He⁺ in a spherical cavity with a harmonic potential and a Neumann wall: local-energy bounds

In atomic units, H = −½∇² − 2/r + 0.00125r² acts in the 3D continuum region r < 5, with ∂ψ/∂r = 0 at r = 5. Bound E, the lowest level with ℓ = 2, from both sides. Levels are counted within that sector.

Bounds are rounded outwards (lower ones down, upper ones up). Gaps come from the printed numbers.

Put r = 5x and write the radial function as r² f(x). On 0 < x < 1,
  Hf = [−16x f″ − 96f′ − (320 − 25x³)f]/(800x).
The boundary condition is f′(1) = −2f(1). If f > 0 inside, E lies between the extremes of the local energy e = Hf/f (Barta). For e to stay finite, f needs f′(0) = −(10/3)f(0) (the cusp).

For f = a₀ + a₁x + a₂x² that means 10a₀ + 3a₁ = 0 and 2a₀ + 3a₁ + 4a₂ = 0, so f = 3 − 10x + 6x². It has a zero between 0 and 1/2, since f(1/2) = −1/2, and gives no bound.

Degree 7 allows:
  f = 36 − 120x + 206x² − 235x³ + 193x⁴ − 112x⁵ + 41x⁶ − 7x⁷,
  f′ = −120 + 412x − 705x² + 772x³ − 560x⁴ + 246x⁵ − 49x⁶,
  f″ = 412 − 1410x + 2316x² − 2240x³ + 1230x⁴ − 294x⁵,
  800x·Hf = −7744x + 24320x² − 35068x³ + 24840x⁴ − 2306x⁵ − 9587x⁶ + 7065x⁷ − 2800x⁸ + 1025x⁹ − 175x¹⁰,
  e = (−7744 + 24320x − 35068x² + 24840x³ − 2306x⁴ − 9587x⁵ + 7065x⁶ − 2800x⁷ + 1025x⁸ − 175x⁹)/(28800 − 96000x + 164800x² − 188000x³ + 154400x⁴ − 89600x⁵ + 32800x⁶ − 5600x⁷).
Expand both polynomials in x^j(1 − x)^(9 − j):
j | numerator | denominator | ratio
0 | −7744 | 28800 | −0.26889
1 | −45376 | 163200 | −0.27804
2 | −119292 | 433600 | −0.27512
3 | −190172 | 696800 | −0.27292
4 | −203518 | 740000 | −0.27502
5 | −149241 | 539200 | −0.27678
6 | −73499 | 269600 | −0.27262
7 | −23839 | 88800 | −0.26846
8 | −4830 | 17600 | −0.27443
9 | −430 | 1600 | −0.26875
The denominators are positive, so f has no other zero and e is a weighted mean of the ratios. Rows 1 and 7, rounded outwards, prove −0.27804 ≤ E ≤ −0.26845. Subdivision sharpens that to −0.27479 ≤ E ≤ −0.26875, with e least near x = 0.32.

Degree 8 does better:
  f = 273 − 910x + 1565x² − 1815x³ + 1580x⁴ − 1059x⁵ + 522x⁶ − 166x⁷ + 25x⁸,
  f′ = −910 + 3130x − 5445x² + 6320x³ − 5295x⁴ + 3132x⁵ − 1162x⁶ + 200x⁷,
  f″ = 3130 − 10890x + 18960x² − 21180x³ + 15660x⁴ − 6972x⁵ + 1400x⁶,
  800x·Hf = −59360x + 196160x² − 322455x³ + 318850x⁴ − 173227x⁵ + 10689x⁶ + 51020x⁷ − 34475x⁸ + 13050x⁹ − 4150x¹⁰ + 625x¹¹,
  e = (−59360 + 196160x − 322455x² + 318850x³ − 173227x⁴ + 10689x⁵ + 51020x⁶ − 34475x⁷ + 13050x⁸ − 4150x⁹ + 625x¹⁰)/(218400 − 728000x + 1252000x² − 1452000x³ + 1264000x⁴ − 847200x⁵ + 417600x⁶ − 132800x⁷ + 20000x⁸).
Expand both polynomials in x^j(1 − x)^(10 − j):
j | numerator | denominator | ratio
0 | −59360 | 218400 | −0.27179
1 | −397440 | 1456000 | −0.27297
2 | −1228215 | 4528000 | −0.27125
3 | −2322230 | 8564000 | −0.27116
4 | −2958177 | 10868000 | −0.27219
5 | −2632863 | 9665600 | −0.27240
6 | −1655480 | 6097600 | −0.27150
7 | −731535 | 2693600 | −0.27158
8 | −218100 | 799200 | −0.27290
9 | −39162 | 144000 | −0.27196
10 | −3273 | 12000 | −0.27275
Rows 1 and 3 prove −0.27297 ≤ E ≤ −0.27116. Subdivision sharpens that to −0.27275 ≤ E ≤ −0.27177, with e least at x = 1.

The next level in the sector is Δ ≈ 0.573 higher. Polynomials fitted to flatten e about a numerical solution's energy, checked exactly, give:
degree | lower | upper | gap/Δ | seconds
4 | −0.40 | −0.14 | 0.45 | 0.009
6 | −0.2760 | −0.2681 | 0.014 | 0.009
8 | −0.27226 | −0.27211 | 2.6e-4 | 0.01
10 | −0.2721881 | −0.2721863 | 3.1e-6 | 0.02
13 | −0.2721871904 | −0.2721871888 | 2.8e-9 | 0.05

At E ≈ −0.2722 the eigenfunction's series begins 1 − 3.33x + 5.73x² − 6.67x³ + 5.92x⁴ − 4.29x⁵, and f/273 begins 1 − 3.33x + 5.73x² − 6.65x³ + 5.79x⁴ − 3.88x⁵. The printed f of degree 8 has ⟨r⟩ ≈ 3.884, against 3.884 for the eigenfunction (both uncertified). Its bounds are 0.0017 Δ apart, while its mean energy is only 1.5e-7 Δ above E (from unrounded values).

The sector's lowest level of H + gr² is concave in g, with slope ⟨r²⟩. Local-energy bounds put it above −0.25647 at g = 0.001, above −0.28803 at g = −0.001 and below −0.27218 at g = 0. The two chords give 15.71 ≤ ⟨r²⟩ ≤ 15.85.